The best shape of cluster for the periodic Anderson model on the rectangular lattice at n = 2

Spin-½ electrons move on an infinite two-dimensional lattice. Each site i also has a second orbital, labelled i′. The bond vectors, in the lattice basis, are of two types:
  α (chains): (1,0), with t = 1
  β (between chains): (0,1), with t = 0.5
Each site has four bonds.

  H = −Σ_bonds t T_ij + Σ_sites [U₂ d_i′ + ε′ n_i′ − v T_ii′],

with T_ij = Σ_σ (c†_iσ c_jσ + h.c.), n_i = n_i↑ + n_i↓ and d_i = n_i↑ n_i↓. Here U₂ = 8, ε′ = −2 and v = 0.75. There are n = 2 electrons per site, and e is the ground-state energy per site.

Which of these clusters of four sites gives the highest lower bound on e? Sites are named by position, so 10 is the site at (1,0).
  (a) 00 01 02 10
  (b) 01 10 11 20
  (c) 01 10 11 21
  (d) 00 01 10 11

Bounds are rounded outwards (lower ones down, upper ones up). Gaps come from the printed numbers.

Averaging a ground state over the lattice's symmetries keeps its energy and gives equivalent terms equal means. So if a cluster operator h has the same total coefficient, for each type of term, as one cell of H − μ Σ (n_i + n_i′), then e − 2μ = ⟨h⟩, which is at least the lowest level λ of h over all sectors of particle number and Sᶻ. Each bound has its own best μ, and a cluster's means refer to a mixture of the lowest states of h with the right density. A cell has one α bond and one β bond, so with the sites numbered as listed, equal weights are:
cluster | bonds | shape | weight of a bond (α, β) | of a site
(a) | α 14, β 12 23 | path | 1, 1/2 | 1/4
(b) | α 13 24, β 23 | path | 1/2, 1 | 1/4
(c) | α 13 34, β 23 | star | 1/2, 1 | 1/4
(d) | α 13 24, β 12 34 | 4-ring | 1/2, 1/2 | 1/4

Upper bounds come from trial states. Uncorrelated sites, filled at random so as to minimize just the on-site terms, have energy about −2.6026. A Hartree–Fock state in a doubled cell (local spins up to 0.48 per orbital, hardly any net spin) gives e ≤ −3.4981. Separate strips holding 3/4 of the bonds, in matrix-product states of bond dimension 50, give e ≤ −3.4526. A gap is the distance from a lower bound to −3.4981, relative to the energy −2.6026 + 3.4981 = 0.8955 gained over the uncorrelated sites.

Each bound is at its best μ. N lists the particle numbers in one optimal mixture, with uncertified probabilities.
cluster | equal weights | optimized weights | gap | N | seconds
(a) | −4.6729 | −4.3680 | 97% | 8 (0.99), others (0.01) | 81
(b) | −4.3518 | −4.3487 | 95% | 8 | 7
(c) | −4.0337 | −3.8819 | 43% | 6 (0.11), 7 (0.03), 8 (0.60), 9 (0.25), others (0.01) | 27
(d) | −4.1265 | −4.1265 | 70% | 8 | 2

Cluster (c) is best either way. More bonds do not settle it: (d) has 4, against 3 in (c). Reweighting helps (a) most, by 0.3049.

The weights of (a), at μ = 0.12, round to
  h = −0.65 T_11′ − 0.01 T_22′ − 0.09 T_44′ − T_14 − 0.5 T_12 + 6.88 d_1′ + 0.06 d_2′ + 1.06 d_4′ − 1.79 n_1′ − 0.01 n_2′ − 0.32 n_4′ − 0.09 n_1 + 0.01 n_2 − 0.04 n_4.
With 0, 1, 2, … electrons the lowest levels are about 0.00, −2.09, −3.49, −4.27, −4.590, −4.607, −4.611, −4.611, −4.611, −4.611, −4.611, −4.598, −4.55, −3.82, −2.91, −1.65, 3.52. The proved minimum gives e ≥ −4.6115 + 0.12 × 2 = −4.3715. A separate certificate, not shown, has less rounded coefficients, and its own minimum over all particle numbers gives −4.3680.

For (c), at μ = 0.08, h is the sum over rows of the coefficient times the average of the operators.
operators | equal share | mean at equal shares (uncertified) | optimized coefficient, rounded
T_ii′, total −0.75:
  T_11′, T_44′ | 1/2 | 0.88 | 0
  T_22′ | 1/4 | 0.88 | 0
  T_33′ | 1/4 | 0.24 | −0.75
d_i′, total 8:
  d_1′, d_4′ | 1/2 | 0.01 | 0
  d_2′ | 1/4 | 0.01 | 0
  d_3′ | 1/4 | 0.004 | 8
n_i′, total −2.08:
  n_1′, n_4′ | 1/2 | 0.92 | 0
  n_2′ | 1/4 | 0.92 | 0
  n_3′ | 1/4 | 0.99 | −2.08
n_i, total −0.08:
  n_1, n_4 | 1/2 | 1.08 | 0
  n_2 | 1/4 | 1.08 | 0
  n_3 | 1/4 | 1.01 | −0.08
The terms that leave no choice add −(T_13 + T_34)/2 − 0.5 T_23.
The levels are about 0.00, −2.37, −3.51, −4.042, −4.042, −4.042, −4.042, −4.042, −4.042, −4.042, −4.042, −4.042, −4.042, −4.042, −3.40, −2.33, 3.68. The proved minimum gives e ≥ −4.0419 + 0.08 × 2 = −3.8819. Equal weights let ⟨T_22′⟩ exceed ⟨T_33′⟩ by 0.64, and the optimum brings both to about 0.43.

The gap 0.3838 of (c) splits among the terms of H by the difference of their uncertified means:
term | coefficient per site | mean in the bound | in the best trial state | part of the gap
T_ii′ | −0.75 | 0.429 | 0.413 | 0.012
T_ij on α bonds | −1 | 1.117 | 1.138 | −0.021
T_ij on β bonds | −0.5 | 1.117 | 0.330 | 0.394
d_i′ | 8 | 0.0071 | 0.0072 | 0.001
n_i′ | −2 | 0.971 | 0.972 | −0.002

Two shapes can share H, each adding its own λ. Pairing (c) with (d) gives −3.8468. No other pair was tried.

Result: −3.8468 ≤ e ≤ −3.4981, a gap of 39%. The lower bound comes from pairing (c) with (d), by a separate certificate that is not shown.

With U₂ tripled, the optimized bounds become (a) −4.3383, (b) −4.3217, (c) −3.8479 and (d) −4.0954, so the lead is unchanged.